A wire network of four cells at flux 1/4 per square

· 1 1 1 ·
2 3 1 1 1
2 3 1 1 4
2 · · · ·

Equal digits mark the unit squares of one cell, and thin wires follow the cells' outlines. With f = 1/4 flux quanta per square, bound the lowest eigenvalue λ of (−i d/ds − a)², where a is the vector potential along a wire and junctions are Kirchhoff. In a superconductor, λ sets the Little–Parks shift of Tc.

Bounds are rounded outwards (lower ones down, upper ones up). Percentages come from the printed bounds.

From the picture's lower left corner, the junctions are at A(1, 3), B(5, 2), C(1, 1), D(2, 1), E(4, 1). A ring of length P whose flux is δ from an integer costs at least (2πδ/P)². Share out each wire's kinetic energy among rings:

cells enclosed | wires | P | flux | level | share | share×level ≥
2 | AC AC′ | 8 | 3/4 | π²/256 | 1/2 | 0.0192
3 | AC AD CD | 6 | 1/2 | π²/36 | 1/6 | 0.0456
4 | BE BE′ | 4 | 1/4 | π²/64 | 1/6 | 0.0257
1, 3 | AB AC BE′ CD DE | 14 | 5/2 | π²/196 | 1/3 | 0.0167
1, 4 | AB AD BE DE | 14 | 9/4 | π²/784 | 1/6 | 0.0020
1, 2, 3, 4 | AB AC′ BE CD DE | 18 | 7/2 | π²/324 | 1/2 | 0.0152

No wire's shares may exceed 1 in all, and each wire collects share×level from every ring through it. The phase θ is for later.

wire | cells beside it | ℓ | θ = 2πf∫x dy | share used | cost per probability
AB | 1 | 7 | −4π | 1 | 0.0167 + 0.0020 + 0.0152 = 0.0339
AC | 2, 3 | 2 | −π | 1 | 0.0192 + 0.0456 + 0.0167 = 0.0815
AC′ | 2 | 6 | π/2 | 1 | 0.0192 + 0.0152 = 0.0344
AD | 1, 3 | 3 | −2π | 1/3 | 0.0456 + 0.0020 = 0.0476
BE | 4 | 2 | −5π/2 | 5/6 | 0.0257 + 0.0020 + 0.0152 = 0.0429
BE′ | 1, 4 | 2 | −2π | 1/2 | 0.0257 + 0.0167 = 0.0424
CD | 3 | 1 | 0 | 1 | 0.0456 + 0.0167 + 0.0152 = 0.0775
DE | 1 | 2 | 0 | 1 | 0.0167 + 0.0020 + 0.0152 = 0.0339

The cheapest wire bounds the whole, so λ ≥ 0.0339, set by AB and DE. From above, London's trial state has constant modulus. If its phase winds (2, 1, 0, 0) times around the cells, its loop currents 2πj obey Kirchhoff's equations, with lengths as resistances and winding − flux as the source:

14j₁ − 3j₃ − 2j₄ = 2 − 2
8j₂ − 2j₃ = 1 − 3/4
−3j₁ − 2j₂ + 6j₃ = −1/2
−2j₁ + 4j₄ = −1/4

Thus j ≈ (−0.0320, 0.0070, −0.0970, −0.0785), and Σj×(right side) ≈ 0.06988. Times 4π², over the total length 25, this gives λ ≤ 0.1104. The windings (2, 1, 1, 0) give the next-lowest value, 0.1325.

Solving on each wire gives an exact count. The levels below k² number Σ⌊kℓ/π⌋ plus the negative pivots of the Hermitian matrix with diagonal Σ cot kℓ and off-diagonals −Σexp(iθ)/sin kℓ.

Here every kℓ is below π, so only the pivots count.

k | pivots, A to E | count
0.279 | 2.00, 2.22, 2.10, 2.55, 0.0047 | 0
0.2791 | 2.00, 2.22, 2.09, 2.54, −0.0077 | 1

The count gives 0.077841 ≤ λ ≤ 0.077897. The rings reach 44% of that upper bound, and London's exceeds it by 42%.

The three methods at this and other fields:

flux f | rings' bound, best shares | λ | London's bound | windings
1/20 | 0.0206 | 0.0383 to 0.0384 | 0.0456 | (0, 0, 0, 0)
1/10 | 0.0150 | 0.0329 to 0.0330 | 0.0435 | (1, 0, 0, 0)
1/5 | 0.0262 | 0.0625 to 0.0626 | 0.0758 | (2, 1, 0, 0)
1/4 | 0.0346 | 0.077841 to 0.077897 | 0.111 | (2, 1, 0, 0)
3/10 | 0.0273 | 0.0683 to 0.0684 | 0.104 | (2, 1, 1, 0)
2/5 | 0.0228 | 0.0453 to 0.0454 | 0.0916 | (3, 1, 1, 0)
1/2 | 0.0488 | 0.0762 to 0.0763 | 0.158 | (4, 2, 1, 0)